A particle in a polyomino of 14 squares

· A · · ·
B C D E ·
F G H I ·
J K L M N

A to N are unit squares. Bound the lowest eigenvalue λ of the continuum −∇² in the lettered region, with ψ = 0 on its walls. Which shared edges matter most to the lower bound?

Bounds are rounded outwards (lower ones down, upper ones up). Gaps, losses and percentages come from the printed bounds.

Enlarging the region lowers λ, so the enclosing 5×4 box gives λ ≥ π²(1/25 + 1/16) ≥ 1.011. Rounding it into a disc of the same area 14 also lowers it (Faber–Krahn), so λ ≥ 2.4048²π/14 ≥ 1.297. Along a wall-to-wall chord of length ℓ, the kinetic energy is at least π²/ℓ² per unit probability. Summed over the axis-parallel chords through a point, 1/ℓ² is 1/25 + 1/16 = 41/400 in K; 1/16 + 1/16 = 1/8 in C and G; 1/25 + 1/9 = 34/225 in J, L and M; 1/16 + 1/9 = 25/144 in B, D, E, F, H and I; 1/25 + 1 = 26/25 in N; 1/16 + 1 = 17/16 in A. So λ ≥ 41π²/400 ≥ 1.011.

The inscribed 4×3 rectangle BCDEFGHIJKLM gives λ ≤ 25π²/144 ≤ 1.714. A better trial state mixes the normalized ground states of three rectangles, each extended by zero: u₁ on BCDEFGHIJKLM (4×3, level 1.714), u₂ on JKLMN (5×1, level 10.27) and u₃ on ACGK (1×4, level 10.49). Where they overlap, (∫uᵢuⱼ, ∫∇uᵢ·∇uⱼ) is (0.332, 0.497) for u₁u₂; (0.516, 0.638) for u₁u₃; (0.109, 0.111) for u₂u₃. These are rounded to the safe side, and ψ = 100u₁ + u₂ + 3u₃ has ∫ψ² ≥ 10386.654 and ∫|∇ψ|² ≤ 17727.546, so λ ≤ 1.707.

Hersch's method gives each shared edge its own number p, and adds p∫ψ² over that edge to the energy on one side and −p∫ψ² on the other, which changes nothing in total. Each square then separates into intervals with these Robin coefficients at their ends (∞ at walls), and λ is at least the lowest square's level. The table gives each interval's two coefficients and its ground state, with rounded constants and coordinates measured within the square, and adds up the exact levels, each rounded down.

square | x ends: ground state | y ends: ground state | level ≥
A | (∞, ∞): sin(πx) | (−2.89, ∞): sinh(2.87(1−y)) | 9.869 − 8.246 = 1.623
B | (∞, −1): x | (−0.39, ∞): sin(1.27(1−y)) | 1.622
C | (1, 0.26): cos(1.02x − 0.77) | (−0.47, 2.89): sin(0.760(1−y) + 0.26) | 1.046 + 0.577 = 1.623
D | (−0.26, 0.81): sin(0.535(1−x) + 0.58) | (−0.51, ∞): sin(1.15(1−y)) | 0.285 + 1.333 = 1.618
E | (−0.81, ∞): sin(0.741(1−x)) | (−0.61, ∞): sin(1.04(1−y)) | 0.548 + 1.082 = 1.630
F | (∞, −0.76): sin(0.828x) | (0.64, 0.39): cos(0.968y − 0.58) | 0.686 + 0.936 = 1.622
G | (0.76, 0.01): cos(0.783x − 0.77) | (0.64, 0.47): cos(1.00y − 0.57) | 0.613 + 1.009 = 1.622
H | (−0.01, 0.76): cos(0.767x + 0.013) | (0.62, 0.51): cos(1.01y − 0.55) | 0.589 + 1.029 = 1.618
I | (−0.76, ∞): sin(0.828(1−x)) | (0.42, 0.61): cos(0.970y − 0.41) | 0.686 + 0.940 = 1.626
J | (∞, −0.78): sin(0.795x) | (∞, −0.64): sin(1.00y) | 0.631 + 1.005 = 1.636
K | (0.78, 0): cos(0.783(1−x)) | (∞, −0.64): sin(1.00y) | 0.613 + 1.005 = 1.618
L | (0, 0.71): cos(0.755x) | (∞, −0.62): sin(1.03y) | 0.569 + 1.057 = 1.626
M | (−0.71, 2.89): sin(0.272(1−x) + 0.094) | (∞, −0.42): sin(1.25y) | 0.074 + 1.551 = 1.625
N | (−2.89, ∞): sinh(2.87(1−x)) | (∞, ∞): sin(πy) | −8.246 + 9.869 = 1.623

Hence λ ≥ 1.618, set by D, H and K. Subdividing tightens this. Each row below uses the optimal p on its grid for the lower bound, and Rayleigh–Ritz with piecewise biquadratic functions for the upper one. Graded parts grow as 1:3:5:… from both ends.

parts per side | numbers p | functions | lower | upper | gap/upper | time
1 | 19 | 39 | 1.622 | 1.662 | 2.4% | 10 ms
2 equal | 94 | 189 | 1.631 | 1.656 | 1.5% | 30 ms
4 equal | 412 | 825 | 1.641 | 1.654 | 0.79% | 80 ms
8 equal | 1720 | 3441 | 1.6473 | 1.6528 | 0.33% | 0.2 s
8 graded | 1720 | 3441 | 1.6497 | 1.6523 | 0.16% | 0.2 s
16 graded | 7024 | 14049 | 1.65144 | 1.65216 | 0.044% | 1.0 s

The certificate's 1.618 closes 90% of the gap between Faber–Krahn's 1.297 and the upper bound 1.65216.

The undivided squares give 1.622 with optimal p. Here one edge at a time is held at p = 0, a plain Neumann cut, and the others are re-optimized.

edge | size of its best p | λ ≥ | loss
A–C | 2.89 | 1.443 | 0.179
F–G | 0.76 | 1.507 | 0.115
H–I | 0.76 | 1.508 | 0.114
G–K | 0.64 | 1.518 | 0.104
H–L | 0.62 | 1.521 | 0.101
B–C | 0.99 | 1.543 | 0.079
D–H | 0.51 | 1.543 | 0.079
C–G | 0.47 | 1.553 | 0.069
D–E | 0.81 | 1.589 | 0.033
J–K | 0.78 | 1.592 | 0.030
M–N | 2.89 | 1.595 | 0.027
L–M | 0.72 | 1.595 | 0.027
F–J | 0.64 | 1.603 | 0.019
E–I | 0.61 | 1.604 | 0.018

No other edge costs more than the last row.